Foreseeing from small pieces where a 2-RDM bound needs help: 6 electrons in 6 orbitals of the molecule C=CBN with its C2–H7 bond stretched to 1.65 Å

The molecule C₂H₆BN (SMILES C=CBN, with its heavy atoms numbered from the left), with its C2–H7 bond stretched from 1.09 to 1.65 Å. Bond lengths in Å: C1–C2 1.33; C2–B 1.56. We keep 6 electrons in 6 localized RHF/cc-pVDZ orbitals, and freeze the other 24. Filled in the mean field: 1 = σ(C2–B), 2 = σ(C2–H7), 3 = π(C1–C2). Empty: 4 = π*(C1–C2), 5 = σ*(C2–H7), 6 = σ*(C2–B).

H = Σ h_pq E_pq + ½ Σ (pq|rs)(E_pq E_rs − δ_qr E_ps), where E_pq = a_p†a_q + b_p†b_q, and a and b annihilate up and down electrons. Our bounds are for this finite model, defined by these rounded integrals, with h_pq = h_qp, (pq|rs) = (qp|rs) = (rs|pq) and all others zero. Repulsion integrals under 10 were replaced by their mean field. All energies are in millihartree.
h11 = −2803, h22 = −2274, h33 = −2187, h44 = −1949, h55 = −2060, h66 = −1692, h12 = −90, h15 = −41, h16 = −325, h25 = −387, h26 = −31, h34 = 355, h56 = −36
(11|11) = 684, (11|22) = 355, (11|33) = 385, (11|44) = 408, (11|55) = 410, (11|66) = 592, (22|22) = 518, (22|33) = 313, (22|44) = 330, (22|55) = 516, (22|66) = 324, (33|33) = 440, (33|44) = 458, (33|55) = 352, (33|66) = 354, (44|44) = 506, (44|55) = 378, (44|66) = 372, (55|55) = 562, (55|66) = 376, (66|66) = 567
(12|12) = 20, (13|13) = 27, (14|14) = 32, (15|15) = 27, (16|16) = 127, (23|23) = 10, (24|24) = 13, (25|25) = 157, (26|26) = 13, (34|34) = 131, (35|35) = 10, (36|36) = 11, (45|45) = 16, (46|46) = 17, (56|56) = 20
(11|12) = −12, (11|15) = −14, (11|16) = 64, (11|25) = 120, (11|26) = 23, (11|34) = −121, (22|12) = 32, (22|15) = 28, (22|16) = 67, (22|25) = −10, (22|34) = −76, (33|16) = 68, (33|25) = 89, (33|56) = −21, (44|16) = 89, (44|25) = 103, (44|56) = −19, (55|12) = 27, (55|15) = 23, (55|16) = 97, (55|25) = 24, (55|26) = −10, (55|34) = −95, (66|12) = −14, (66|15) = −14, (66|16) = 29, (66|25) = 108, (66|26) = 22, (66|34) = −102, (66|56) = −10
(12|15) = 22, (12|16) = 16, (12|56) = 13, (13|14) = −28, (13|36) = 10, (13|46) = −17, (14|24) = 11, (14|36) = −13, (14|45) = 10, (14|46) = 21, (15|56) = 18, (16|25) = 45, (16|26) = −12, (16|34) = −42, (16|56) = −10, (23|24) = −10, (23|45) = −11, (24|35) = −10, (24|45) = 13, (25|34) = −40, (25|56) = −11, (26|56) = 12, (35|45) = −12, (36|46) = −12

We want to raise a lower bound on the energy E of the lowest singlet. In a large molecule, trying every condition would be too slow. Can small pieces of it, as in the method of increments, tell us which to add? The variational 2-RDM (two-electron reduced density matrix) lower bound, or bootstrap, is a semidefinite program. Its unknowns are the one- and two-body moments (expectation values), and it minimizes ⟨H⟩ under conditions that the true state meets. The moments that it finds, the minimizer, need not be those of any state. They can be taken real, and averaged over spin rotations and the changes of orbitals' signs that leave H unchanged. We start with the sum rules ⟨N⟩ = 6, ⟨E_pq N⟩ = 6⟨E_pq⟩ and ⟨S²⟩ = 0, and with ⟨O†O⟩ ≥ 0 for every O that removes two electrons (the P condition), adds two (Q) or moves one (G). At each step we try several further conditions, and keep the cheapest that gains at least two thirds as much as the best.

For orbital 1, say, α1 = a1†a1, β1 = b1†b1, α1′ = 1 − α1, n1 = E11, m1 = 2 − n1, S1 is its spin, and z1, s1 and d1 project on zero, single and double occupation. A configuration lists the number of electrons in each orbital. The upper bound comes from a trial state, here the lowest singlet eigenvector, at −8859.663. Its main configurations, with their weights rounded down, are 222000 92.6%, 202020 2.9%, 220200 2.9%, 022002 0.38%, 211110 0.35%, 121101 0.17%. Numbers are computed in floating point unless they are called proved. Proved bounds are rounded outwards. Unproved energies and gains can be off by 1 in their last digit, as we round them so that they add up. Working uses the printed numbers, an expectation value given without working uses the unrounded moments, and a 0 may be a small number rounded.

We group each empty orbital with the filled one with which it has the largest exchange integral (pq|pq), which gives {1,6}, {2,5} and {3,4}. A piece is a few of these groups, with the other orbitals frozen at their mean-field occupations. P, Q and G are exact for two electrons or two holes, so the error starts with pairs of groups. We compare them with the lowest singlet of each such piece that has two to four empty orbitals.
piece | filled orbitals | largest integral that excites both | gap
{1,2,5,6} | σ(C2–B) and σ(C2–H7) | (16|25) = 45 | 0.687
{1,3,4,6} | σ(C2–B) and π(C1–C2) | (16|34) = −42 | 1.380
{2,3,4,5} | σ(C2–H7) and π(C1–C2) | (25|34) = −40 | 1.852
If these errors simply added, the whole bound's would be 3.919.

Step 1. P, Q and G give −8864.832, which leaves a gap of 5.169. We show a few of the moments, rounded, in units of 10⁻⁴. We mostly pick ones that differ a lot from the trial state's, or that a test below depends on.
moment | meaning | trial state | minimizer
z1 | σ(C2–B) empty | 47 | 69
m2n4 | holes in σ(C2–H7) times electrons in π*(C1–C2) | 88 | 219
m2n5 | holes in σ(C2–H7) times electrons in σ*(C2–H7) | 1303 | 1390
n4n5 | electrons in π*(C1–C2) times electrons in σ*(C2–H7) | 84 | 236
E43² | a pair from π(C1–C2) to π*(C1–C2) | −3442 | −3588
E61² | a pair from σ(C2–B) to σ*(C2–B) | −1297 | −1444
E32E54 | electrons from σ(C2–H7) to π(C1–C2) and from π*(C1–C2) to σ*(C2–H7) | 417 | 571
Against the trial state, the minimizer changes the terms of H that move no electrons by +6.02. Among the others, it saves most on moving a pair from π(C1–C2) to π*(C1–C2) (−1.91), then a pair from σ(C2–B) to σ*(C2–B) (−1.86), then a pair from σ(C2–H7) to σ*(C2–H7) (−1.48).
With K = n4 + n5 + n6 electrons excited, ⟨K(K − 1)⟩/⟨K⟩ would be 1 for double excitations alone. It is 1.09 in the trial state and 1.45 in the minimizer, whose excitations come in larger bunches.

To find the numbered tests, we scan thousands of simple inequalities at the minimizer, and pick a few that it breaks, favouring short ones with a large estimated gain.

Erdahl's T2 condition is ⟨O†O + OO†⟩ ≥ 0 for any sum O of products of a creator followed by two annihilators. The three-body terms cancel.
(1) This tests the amplitude for moving two electrons from σ(C2–H7) and π*(C1–C2) to π(C1–C2) and σ*(C2–H7) with the T2 operators u = E45a2, v = E32a2 and w = E42a5, writing (u,v) for ⟨u†v + vu†⟩.
(u,u) = ⟨n5 + ½ m2n4 − ½ m2n5 − ½ n4n5 − 2 S4·S5⟩ = 716 + ½(219) − ½(1390) − ½(236) − 2(−8) = 28.5
(v,v) = ⟨½ m3 + z2 − ½ m2m3⟩ = ½(729) + 337 − ½(191) = 606
(w,w) = ⟨n5 + ½ m2n4 − ½ m2n5 − ½ n4n5 − 2 S2·S4⟩ = 716 + ½(219) − ½(1390) − ½(236) − 2(9) = −5.5, which is already impossible
(u,v) = ⟨½ E32E54⟩ = ½(571) = 285.5
(u,w) = ⟨−½ n5 − ¼ m2n4 + ¼ m2n5 + ¼ n4n5 + S2·S4 − S2·S5 + S4·S5⟩ = −½(716) − ¼(219) + ¼(1390) + ¼(236) + 9 − (−20) + (−8) = 14.75
(v,w) = ⟨−½ E32E54 − ½ E52E34⟩ = −½(571) − ½(−344) = −113.5
For O = 4u − 2v − w, (O,O) = 16(28.5) + 4(606) + (−5.5) − 16(285.5) − 8(14.75) + 4(−113.5) = −2265.5, which is impossible. The trial state gives 379.

(2) An odd number of electrons in σ(C2–H7), σ*(C2–H7) and σ*(C2–B) leaves a net spin. With Y = m2 − n5 − n6 + 1 and T = 2 S1 − S2 − S5 + S6, Y + 2Tz is odd, so its square is at least 1, and averaging over rotations gives 3Y² + 4T² ≥ 3.
⟨Y²⟩ = ⟨1 + 3 m2 − n5 − n6 + 2 z2 + 2 d5 + 2 d6 − 2 m2n5 − 2 m2n6 + 2 n5n6⟩ = 10000 + 3(711) − 716 − 157 + 2(337) + 2(343) + 2(59) − 2(1390) − 2(95) + 2(77) = 9922
⟨T²⟩ = ⟨3 s1 + ¾ s2 + ¾ s5 + ¾ s6 − 4 S1·S2 − 4 S1·S5 + 4 S1·S6 + 2 S2·S5 − 2 S2·S6 − 2 S5·S6⟩ = 3(25) + ¾(38) + ¾(30) + ¾(39) − 4(−1) − 4(7) + 4(−22) + 2(−20) − 2(4) − 2(−10) = 15.25
⟨3Y² + 4T² − 3⟩ = 3(9922) + 4(15.25) − 30000 = −173, which is impossible. The trial state gives 418.

T1 is like T2, but for products of three annihilators. Braces limit O to some orbitals. Doublet or quartet limits O to that spin. We can ask that a few orbitals have a positive reduced density matrix, with only the electron numbers and spins that the other orbitals can complete. Its higher moments are new unknowns, shared with any other condition on those orbitals.
A condition's cost is its number of Lagrange multipliers: one for an equation or inequality, and r(r + 1)/2 for each spin block with r rows, which makes 2034 for P, Q and G. Its gain is the rise in the bound when we add it and solve again. Its gain in its piece is defined in the same way, for the piece made of its own orbitals, with the conditions kept so far that lie there.
condition | cost | gain in its piece | gain
T1 on {1,2,5,6} | 220 | 0.620 | 1.128
quartet T2 on {1,3,4,6} | 300 | 1.325 | 0.883
quartet T2 on {2,3,4,5} | 300 | 1.633 | 1.411
density matrix of {1,2,5,6} | 860 | 0.687 | 1.653
density matrix of {1,3,4,6} | 860 | 1.380 | 1.251
density matrix of {2,3,4,5} | 860 | 1.852 | 1.641
We keep T1 on {1,2,5,6}, and the gap falls to 4.041.

Step 2.
moment | meaning | trial state | minimizer
m2n4 | holes in σ(C2–H7) times electrons in π*(C1–C2) | 88 | 198
m3n4 | holes in π(C1–C2) times electrons in π*(C1–C2) | 1286 | 1406
m3n5 | holes in π(C1–C2) times electrons in σ*(C2–H7) | 85 | 210
n4n5 | electrons in π*(C1–C2) times electrons in σ*(C2–H7) | 84 | 205
E42E53 | electrons from σ(C2–H7) to π*(C1–C2) and from π(C1–C2) to σ*(C2–H7) | 355 | 556
⟨K(K − 1)⟩/⟨K⟩ is 1.37, against 1.09 in the trial state.

The negative eigenvalues of the whole T1 matrix, over spin orbitals, add up to −842 in those units, with most weight on products of the orbitals 345 (13%), 234 (12%), 235 (11%) and 245 (9%). Those of T2 add up to −4169, led by 4†34 (5%), 3†34 (4%), 5†25 (4%) and 4†25 (3%).

(3) This tests the amplitude for moving two electrons from σ(C2–H7) and π*(C1–C2) to π(C1–C2) and σ*(C2–H7) with the T2 operators u = E54a3, v = E23a3 and w = E45a3.
(u,u) = ⟨n4 − ½ m3n4 + ½ m3n5 − ½ n4n5 − 2 S4·S5⟩ = 727 − ½(1406) + ½(210) − ½(205) − 2(−17) = 60.5
(v,v) = ⟨½ m2 + z3 − ½ m2m3⟩ = ½(711) + 349 − ½(191) = 609
(w,w) = ⟨n5 + ½ m3n4 − ½ m3n5 − ½ n4n5 − 2 S4·S5⟩ = 718 + ½(1406) − ½(210) − ½(205) − 2(−17) = 1247.5
(u,v) = ⟨½ E32E54⟩ = ½(563) = 281.5
(u,w) = ⟨E54²⟩ = 80
(v,w) = ⟨½ E23E54⟩ = ½(4) = 2
For O = 10u − 4v − w, (O,O) = 100(60.5) + 16(609) + 1247.5 − 80(281.5) − 20(80) + 8(2) = −7062.5, which is impossible. The trial state gives 2235.

(4) This tests the amplitude for moving two electrons from σ(C2–H7) and π*(C1–C2) to π(C1–C2) and σ*(C2–H7) with the T1 operators u = b2a3a4, v = a2b2a5 and w = a3b3a5.
(u,u) = ⟨β2α3α4 + β2′α3′α4′⟩ = ⟨½ n4 + ¼ m2m3 − ¼ m2n4 − ¼ m3n4 − ⅓ S2·S3 − ⅓ S2·S4 + ⅓ S3·S4⟩ = ½(727) + ¼(191) − ¼(198) − ¼(1406) − ⅓(−18) − ⅓(15) + ⅓(−14) ≈ 6.6
(v,v) = ⟨α2β2α5 + α2′β2′α5′⟩ = ⟨½ n5 + z2 − ½ m2n5⟩ = ½(718) + 336 − ½(1383) = 3.5
(w,w) = ⟨α3β3α5 + α3′β3′α5′⟩ = ⟨½ n5 + z3 − ½ m3n5⟩ = ½(718) + 349 − ½(210) = 603
(u,v) = ⟨−a2†a5†a4a3⟩ = ⟨−⅙ E23E54 + ⅙ E53E24⟩ = −⅙(4) + ⅙(17) ≈ 2.2
(u,w) = ⟨−a5†b3†b2a4⟩ = ⟨−⅓ E32E54 − ⅙ E52E34⟩ = −⅓(563) − ⅙(−378) ≈ −125
(v,w) = ⟨a3†b3†b2a2⟩ = ⟨½ E32²⟩ = ½(63) = 31.5
For O = 5u − 2v + w, (O,O) = 25(6.6) + 4(3.5) + 603 − 20(2.2) + 10(−125) − 4(31.5) = −638, which is impossible. The trial state gives 184.

T2′ extends T2 by letting each of its two squares add its own single annihilators, on any of the same orbitals, to O.
condition | cost | gain in its piece | gain
quartet T2 on {1,3,4,6} | 300 | 1.325 | 0.596
quartet T2 on {2,3,4,5} | 300 | 1.633 | 1.038
density matrix of {1,2,5,6} | 860 | 0.067 | 0.525
density matrix of {2,3,4,5} | 860 | 1.852 | 1.234
T2′ on {1,2,5,6} | 2928 | 0.067 | 0.195
T2′ on {1,3,4,6} | 2928 | 1.380 | 0.721
We keep quartet T2 on {2,3,4,5}, and the gap falls to 3.003.

Step 3.
moment | meaning | trial state | minimizer
m1n4 | holes in σ(C2–B) times electrons in π*(C1–C2) | 42 | 127
m3n4 | holes in π(C1–C2) times electrons in π*(C1–C2) | 1286 | 1371
n4n6 | electrons in π*(C1–C2) times electrons in σ*(C2–B) | 28 | 107
E61² | a pair from σ(C2–B) to σ*(C2–B) | −1297 | −1414
E52E43 | electrons from σ(C2–H7) to σ*(C2–H7) and from π(C1–C2) to π*(C1–C2) | 815 | 932

(5) This tests the amplitude for moving two electrons from σ(C2–B) and π*(C1–C2) to π(C1–C2) and σ*(C2–B) with the T1 operators u = a1b2a6, v = b1a3a4 and w = a3b3a6.
(u,u) = ⟨α1β2α6 + α1′β2′α6′⟩ = ⟨½ n6 + ¼ m1m2 − ¼ m1n6 − ¼ m2n6 − ⅓ S1·S2 + ⅓ S1·S6 − ⅓ S2·S6⟩ = ½(148) + ¼(70) − ¼(260) − ¼(61) − ⅓(−4) + ⅓(−20) − ⅓(3) ≈ 4.9
(v,v) = ⟨β1α3α4 + β1′α3′α4′⟩ = ⟨½ n4 + ¼ m1m3 − ¼ m1n4 − ¼ m3n4 − ⅓ S1·S3 − ⅓ S1·S4 + ⅓ S3·S4⟩ = ½(722) + ¼(99) − ¼(127) − ¼(1371) − ⅓(−14) − ⅓(9) + ⅓(−11) = 9.25
(w,w) = ⟨α3β3α6 + α3′β3′α6′⟩ = ⟨½ n6 + z3 − ½ m3n6⟩ = ½(148) + 329 − ½(92) = 357
(u,v) = 0
(u,w) = ⟨a3†b3†b2a1⟩ = ⟨½ E31E32⟩ = ½(82) = 41
(v,w) = ⟨−a6†b3†b1a4⟩ = ⟨−⅓ E31E64 − ⅙ E61E34⟩ = −⅓(280) − ⅙(−218) = −57
For O = 4u − 4v − w, (O,O) = 16(4.9) + 16(9.25) + 357 − 32(0) − 8(41) + 8(−57) ≈ −201, which is impossible. The trial state gives 225.

condition | cost | gain in its piece | gain
quartet T2 on {1,3,4,6} | 300 | 1.325 | 0.443
density matrix of {1,2,5,6} | 860 | 0.067 | 0.531
density matrix of {1,3,4,6} | 860 | 1.380 | 1.145
density matrix of {2,3,4,5} | 860 | 0.219 | 0.196
The last addition has cut the gain of the density matrix of {2,3,4,5} from 1.234 to 0.196. We keep the density matrix of {1,3,4,6}, and the gap falls to 1.858.

Step 4.
moment | meaning | trial state | minimizer
n4 | electrons in π*(C1–C2) | 679 | 713
m1m2 | holes in σ(C2–B) times holes in σ(C2–H7) | 31 | 66
m1n6 | holes in σ(C2–B) times electrons in σ*(C2–B) | 210 | 228
m3n6 | holes in π(C1–C2) times electrons in σ*(C2–B) | 29 | 47
E52E43 | electrons from σ(C2–H7) to σ*(C2–H7) and from π(C1–C2) to π*(C1–C2) | 815 | 926
Against the trial state, the minimizer changes the terms of H that move no electrons by +3.07. Among the others, it saves most on moving two electrons from σ(C2–H7) and π(C1–C2) to π*(C1–C2) and σ*(C2–H7) (−1.04), then a pair from σ(C2–H7) to σ*(C2–H7) (−0.76), then two electrons from σ(C2–B) and σ(C2–H7) to π*(C1–C2) (−0.56).

The negative eigenvalues of T1 add up to −348, led by 245 (11%), 136 (9%), 345 (7%) and 234 (6%). Those of T2 add up to −1549, led by 3†25 (5%), 3†16 (3%), 4†34 (3%) and 5†25 (3%).

(6) This tests the amplitude for moving an electron from σ*(C2–H7) to σ*(C2–B) with the T1 operators u = a1a3a6, v = a2a3a6 and w = a1a3a5.
(u,u) = ⟨α1α3α6 + α1′α3′α6′⟩ = ⟨½ n6 + ¼ m1m3 − ¼ m1n6 − ¼ m3n6 + ⅓ S1·S3 + ⅓ S1·S6 + ⅓ S3·S6⟩ = 1
(v,v) = ⟨α2α3α6 + α2′α3′α6′⟩ = ⟨½ n6 + ¼ m2m3 − ¼ m2n6 − ¼ m3n6 + ⅓ S2·S3 + ⅓ S2·S6 + ⅓ S3·S6⟩ = 53
(w,w) = ⟨α1α3α5 + α1′α3′α5′⟩ = ⟨½ n5 + ¼ m1m3 − ¼ m1n5 − ¼ m3n5 + ⅓ S1·S3 + ⅓ S1·S5 + ⅓ S3·S5⟩ = 330
(u,v) = ⟨−a2†a1α3′ + a2†a1α6⟩ = ⟨−⅙ E21m3 + ⅙ E21n6 − ⅙ E23E31 − ⅙ E61E26⟩ = 8
(u,w) = ⟨a6†a5 − a6†a5α1′ − a6†a5α3′⟩ = ⟨½ E65 − ⅙ E65m1 − ⅙ E65m3 − ⅙ E61E15 − ⅙ E63E35⟩ = 24
(v,w) = ⟨a2†a6†a5a1⟩ = ⟨⅙ E21E65 − ⅙ E61E25⟩ = −60
For O = 9u − 2v − w, (O,O) = 81(1) + 4(53) + 330 − 36(8) − 18(24) + 4(−60) = −337, which is impossible. The trial state gives 116.

condition | cost | gain in its piece | gain
T1 on {2,3,4,5} | 220 | 0.000 | 0.013
quartet T2 on {1,3,4,6} | 300 | 0.000 | 0.000
density matrix of {1,2,5,6} | 860 | 0.067 | 0.699
density matrix of {2,3,4,5} | 860 | 0.219 | 0.175
T2′ on {1,2,5,6} | 2928 | 0.067 | 0.253
The last addition has raised the gain of the density matrix of {1,2,5,6} from 0.531 to 0.699. We keep the density matrix of {1,2,5,6}, and the gap falls to 1.159.

Step 5.
moment | meaning | trial state | minimizer
n4 | electrons in π*(C1–C2) | 679 | 701
m2n5 | holes in σ(C2–H7) times electrons in σ*(C2–H7) | 1303 | 1340
S2·S4 | spin correlation of σ(C2–H7) and π*(C1–C2) | 6 | 12
E32² | a pair from σ(C2–H7) to π(C1–C2) | 43 | 96
E52E43 | electrons from σ(C2–H7) to σ*(C2–H7) and from π(C1–C2) to π*(C1–C2) | 815 | 961

(7) This tests the amplitude for moving a pair from σ(C2–H7) to π(C1–C2) with the T1 operators u = a2b2a5, v = a1b1a5 and w = a3b3a5.
(u,u) = ⟨α2β2α5 + α2′β2′α5′⟩ = ⟨½ n5 + z2 − ½ m2n5⟩ = ½(704) + 322 − ½(1340) = 4
(v,v) = ⟨α1β1α5 + α1′β1′α5′⟩ = ⟨½ n5 + z1 − ½ m1n5⟩ = ½(704) + 49 − ½(39) = 381.5
(w,w) = ⟨α3β3α5 + α3′β3′α5′⟩ = ⟨½ n5 + z3 − ½ m3n5⟩ = ½(704) + 317 − ½(82) = 628
(u,v) = ⟨a2†b2†b1a1⟩ = ⟨½ E21²⟩ = ½(57) = 28.5
(u,w) = ⟨a3†b3†b2a2⟩ = ⟨½ E32²⟩ = ½(96) = 48
(v,w) = ⟨a3†b3†b1a1⟩ = ⟨½ E31²⟩ = ½(60) = 30
For O = 14u − v − w, (O,O) = 196(4) + 381.5 + 628 − 28(28.5) − 28(48) + 2(30) = −288.5, which is impossible. The trial state gives 412.

condition | cost | gain in its piece | gain
quartet T2 on {1,2,5,6} | 300 | 0.000 | 0.000
quartet T2 on {1,3,4,6} | 300 | 0.000 | 0.000
density matrix of {2,3,4,5} | 860 | 0.219 | 0.336
T2′ on {1,2,5,6} | 2928 | 0.000 | 0.000
T2′ on {1,3,4,6} | 2928 | 0.000 | 0.000
T2′ on {2,3,4,5} | 2928 | 0.154 | 0.111
The last addition has raised the gain of the density matrix of {2,3,4,5} from 0.175 to 0.336. We keep the density matrix of {2,3,4,5}, and the gap falls to 0.823.

In one more step we solve with 3 conditions, but find none that narrows the gap, so we stop.

At three of the five steps, a condition with the largest gain in its piece also gained most in the whole. These five additions cost 3100. Leaving out each addition in turn would lose 0.000, 0.000, 1.454, 0.860 and 0.336. So quartet T2 on {2,3,4,5}, for one, could now be dropped. For comparison, P, Q and G would leave 1.097 with all of T1 at a cost of 2695, or 0.129 with all of T2′ at a cost of 30201.

For the conditions that we kept, the Lagrange multipliers write H as a constant plus terms with nonnegative expectation values (a sum-of-squares certificate, too long to print). Rounding them and the trial state, checking in exact arithmetic and rounding the result outwards proves −8860.487 ≤ E ≤ −8859.663.
Evaluating the certificate in the trial state shows where the remaining gap is, rounded so as to add up: 0.050 in P, 0.066 in Q, 0.363 in G, 0.111 in the density matrix of {1,3,4,6}, 0.088 in the density matrix of {1,2,5,6} and 0.145 in the density matrix of {2,3,4,5}. The other conditions have under 0.001 each.